A particle in a polyiamond of 22 triangles

·· ·· ·· ▲A ·· ▲B ·· ··
·· ▼C ▲D ▼E ▲F ▼G ▲H ▼I
▼J ▲K ▼L ▲M ▼N ▲O ▼P ▲Q
·· ·· ▲R ▼S ▲T ▼U ·· ▼V

These equilateral triangles of side 1 are joined along their common edges. Bound the lowest eigenvalue λ₁ of the continuum −∇² with hard walls. Where is the particle?

Bounds are rounded outwards (lower ones down, upper ones up), and the tabulated levels μ are rounded down. Gaps come from the printed bounds.

The area is 11√3/2, so Faber–Krahn gives λ₁ ≥ 1.907. Along the three lattice directions, chord lengths ℓ are at most (4, 4, 3) in F, G, M and N; (4, 3, 3) in D, E, H, L, O and P; (4, 3, 2) in S. Each chord costs at least π²/ℓ², |∇ψ|² is 2/3 of the three squared derivatives' sum, and no triangle, listed or not, has a smaller Σ1/ℓ² than the first, so λ₁ ≥ (2π²/3)(1/16 + 1/16 + 1/9) ≥ 1.553.

Crouzeix–Raviart functions are linear on each triangle and match only at edge midpoints. Their lowest level μ obeys μu = 16u − 4s, where s sums u over the other edges of an edge's two triangles. By Collatz–Wielandt, the largest s/u for any positive u on the 24 inner edges bounds μ from below:

edge | u | s | s/u ≤
AE | 32 | 49 + 63 = 112 | 3.500
BG | 32 | 63 + 48 = 111 | 3.469
CD | 28 | 49 + 49 = 98 | 3.500
DE | 49 | 32 + 28 + 49 + 63 = 172 | 3.511
DL | 49 | 28 + 49 + 34 + 60 = 171 | 3.490
EF | 63 | 32 + 49 + 63 + 77 = 221 | 3.508
FG | 63 | 32 + 63 + 77 + 48 = 220 | 3.493
FN | 77 | 63 + 63 + 74 + 70 = 270 | 3.507
GH | 48 | 32 + 63 + 27 + 46 = 168 | 3.500
HI | 27 | 48 + 46 = 94 | 3.482
HP | 46 | 48 + 27 + 54 + 32 = 161 | 3.500
JK | 10 | 34 | 3.400
KL | 34 | 49 + 10 + 60 = 119 | 3.500
LM | 60 | 49 + 34 + 74 + 53 = 210 | 3.500
MN | 74 | 77 + 60 + 53 + 70 = 260 | 3.514
MS | 53 | 60 + 74 + 24 + 28 = 186 | 3.510
NO | 70 | 77 + 74 + 54 + 41 = 246 | 3.515
OP | 54 | 46 + 70 + 41 + 32 = 189 | 3.500
OU | 41 | 70 + 54 + 20 = 144 | 3.513
PQ | 32 | 46 + 54 + 10 = 110 | 3.438
QV | 10 | 32 | 3.200
RS | 24 | 53 + 28 = 81 | 3.375
ST | 28 | 53 + 24 + 20 = 97 | 3.465
TU | 20 | 41 + 28 = 69 | 3.450

So μ ≥ 16 − 4×123/35 = 68/35, from NO. Liu's bound 1/λ₁ ≤ 1/μ + (0.1893h)² allows for what such functions miss on triangles of side h. With h = 1 it gives λ₁ ≥ 1.816. From above, take a continuous piecewise linear ψ with these values on the lattice with h = 1/2, where dots lie on the wall:

                 ·       ·
               ·   ·   ·   ·
     ·   ·   ·   5   ·   5   ·   ·   ·
       ·   4  10  13  13  10   4   ·
 ·   ·   ·  10  17  20  17  10   ·
   ·   1   5  13  20  19  12   5   ·
     ·   ·   ·  12  15  11   ·   1   ·
           ·   4   8   7   ·   ·   ·
         ·   ·   ·   ·   ·       ·

With Σψ² = 3543 and Σψψ′ = 8763 over neighbouring pairs, λ₁ ≤ 32(10629 − 8763)/(10629 + 8763) ≤ 3.080. On finer meshes, the same two methods give:

h | edges | μ | lower | upper | gap/upper | time
1/2 | 114 | 2.403 | 2.352 | 3.073 | 23% | 10 ms
1/4 | 492 | 2.567 | 2.552 | 2.819 | 9.5% | 20 ms
1/8 | 2040 | 2.6339 | 2.630 | 2.734 | 3.8% | 60 ms
1/16 | 8304 | 2.661 | 2.660 | 2.703 | 1.6% | 0.5 s (also bounding λ₂ to λ₅)

Given λ₂ ≥ 5.96 from the last mesh, Lehmann–Goerisch with 2737 quartic functions narrows this to 2.68092 ≤ λ₁ ≤ 2.68110.

From the largest down, the probabilities in the best trial state, and in brackets those of the Crouzeix–Raviart eigenvector at h = 1 (both uncertified), are N 20.4% (15.9%), F 13.9% (13.4%), M 12.7% (11.5%), O 11.3% (9.2%), L 5.9% (6.9%), E 5.8% (7.2%), G 5.6% (6.9%), P 5.2% (5.6%), D 4.6% (5.4%), H 4.2% (4.8%), S 4.0% (3.9%), U 2.7% (2.0%) and the other ten together 3.7% (7.3%).